A spin glass with unequal bonds on the ruby lattice, repeating every 24 sites

The infinite ruby lattice has sites (−1,−1), (2,−1), (1,1), (3,1), (−1,2), (1,3), repeated with periods (5,0) and (0,5), with metric R² = x² + xy + y². Spins σ = ±1 have H = −Σ J σσ′, with bonds on the pairs at R² = 3 and those at 4. The couplings have periods (10,0) and (0,10). A cell's sites are a (−1,−1), b (2,−1), c (4,−1), d (7,−1), e (1,1), f (3,1), g (6,1), h (8,1), i (−1,2), j (4,2), k (1,3), l (6,3), m (−1,4), n (2,4), o (4,4), p (7,4), q (1,6), r (3,6), s (6,6), t (8,6), u (−1,7), v (4,7), w (1,8), x (6,8). Two letters name a bond, which may cross into the next cell. Unless listed, J = 1.

Sample 1: J = −1 on bv, bw, cx, dx, ef, hl, or, ps, qu, st; J = −2 on cf, qr; J = 2 on bc, be, ek, rv, tu; J = −3 on dg, fk, hi; J = 3 on cv, du, im, jo, sv, tx.
Sample 2: J = −1 on aw, cf, ei, ek, kn, no, qr, qu, sx; J = 2 on dx, fj, gh, lp, mp, nq, rv, tu; J = −3 on im, rw; J = 3 on au, gl, hi, jn, or, ps, qw, sv, tx.
Sample 3: J = −1 on cv, ei, ek, fj, fk, gh, gj, gl, ip, mp, qu, rw, tu; J = −2 on be, im, sx; J = 2 on bc, hl, ps, qr; J = −3 on au, kn, nq, or, qw; J = 3 on ad, aw, cf, jo, lo, no.
Sample 4: J = −1 on bc, cx, ek, gl, hi; J = 2 on dg, im, st, sv, tu; J = −3 on ad, aw, rw, tx; J = 3 on au, cf, cv, fj, fk, gh, gj, km, kn, mp, ps, rv, sx.

Bound each sample's ground-state energy per cell, E₀, over all configurations of the infinite lattice.

Per cell, E = −S + 2W, where S is the sum of the strengths |J|, and W is that sum over the broken (positive) terms. A loop with a negative product of J is frustrated: it must break a bond. If such loops are weighted so that those through each term add to at most its strength, their total weight is at most W. Those tried here repeat no letter, and loops must close in the infinite lattice.

Sample 1 has S = 73. Its shortest candidates have 3 terms (bcv, ghl, qrw, stx), and the best weights give W ≥ 4. Breaking bv, gh, qw, st in every cell would pay for these, but gives cvsx no break. Allowing up to 4, 5 terms (9, 21 candidates) gives 6, 7.
The certificate puts weight 1 on bcv, ghl, stx, auqw, dutx, fjnk, bcvrw. So E₀ ≥ −73 + 2·7 = −59.
Setting σ = +1 only on a, d, f, h, r, s, v, and reversing all spins with each step of (0,10), breaks bv, dx, fj, gh, qu, rw, sx, so W = 7 and E₀ = −59. The shortest loops proved 57% of W.

Sample 2 has S = 78. Its shortest candidates have 3 terms (efk, imp, jno, stx), and the best weights give W ≥ 4. Breaking ef, ip, jo, st in every cell would pay for these, but gives bvrw no break. Allowing up to 4, 5 terms (9, 19 candidates) gives 7, 9.
The certificate puts weight 1 on imp, stx, bvrw, bcfe, eimk, fjnk, gjnol, himpl, jnqro. So E₀ ≥ −78 + 2·9 = −60.
Setting σ = −1 only on b, e, f, j, n, q, w breaks bc, bv, fk, gj, im, jo, sx, so W = 9 and E₀ = −60. The shortest loops proved 44% of W.

Sample 3 has S = 77. Its shortest candidates have 3 terms (adu, bcv, imp, stx), and the best weights give W ≥ 4. Breaking bv, du, ip, st in every cell would pay for these, but gives adgh no break. Allowing up to 4, 5, 6 terms (13, 23, 27 candidates) gives 9, 9, 10.
The certificate puts weight 1 on adu, bcv, imp, stx, adgh, auqw, bcfe, eimk, fjnk, lorvsp. So E₀ ≥ −77 + 2·10 = −57.
Setting σ = −1 only on a, b, g, i, k, q, r, t, u, x, and reversing all spins with each step of (10,0) or (0,10), breaks bc, dg, du, fj, ip, km, qu, rv, st, so W = 10 and E₀ = −57. The shortest loops proved 40% of W.

Sample 4 has S = 87. Its shortest candidates have 3 terms (adu, bcv, efk, ghl, qrw, stx), and the best weights give W ≥ 7. Breaking bc, du, ef, gl, qr, st in every cell would pay for these, but gives adgh no break. Allowing up to 4, 5, 6 terms (15, 21, 31 candidates) gives 11, 11, 12.
The certificate puts weight 2 on stx; 1 on adu, qrw, adgh, bvrw, bcfe, eimk, gjol, hipl, mpsxt, cfjgdx. So E₀ ≥ −87 + 2·12 = −63.
Setting σ = +1 only on b, d, e, w, x breaks bv, dg, du, ef, ei, gl, hi, qw, sx, so W = 12 and E₀ = −63. The shortest loops proved 58% of W. A ground state can break terms with spare strength only at zero density, and here these are ad, au, aw, cf, cv, fj, fk, gh, gj, im, jn, km, kn, mp, no, nq, or, ps, qu, rv, rw, sv, tu.

All this took 0.3 s, with the cell's loops already listed.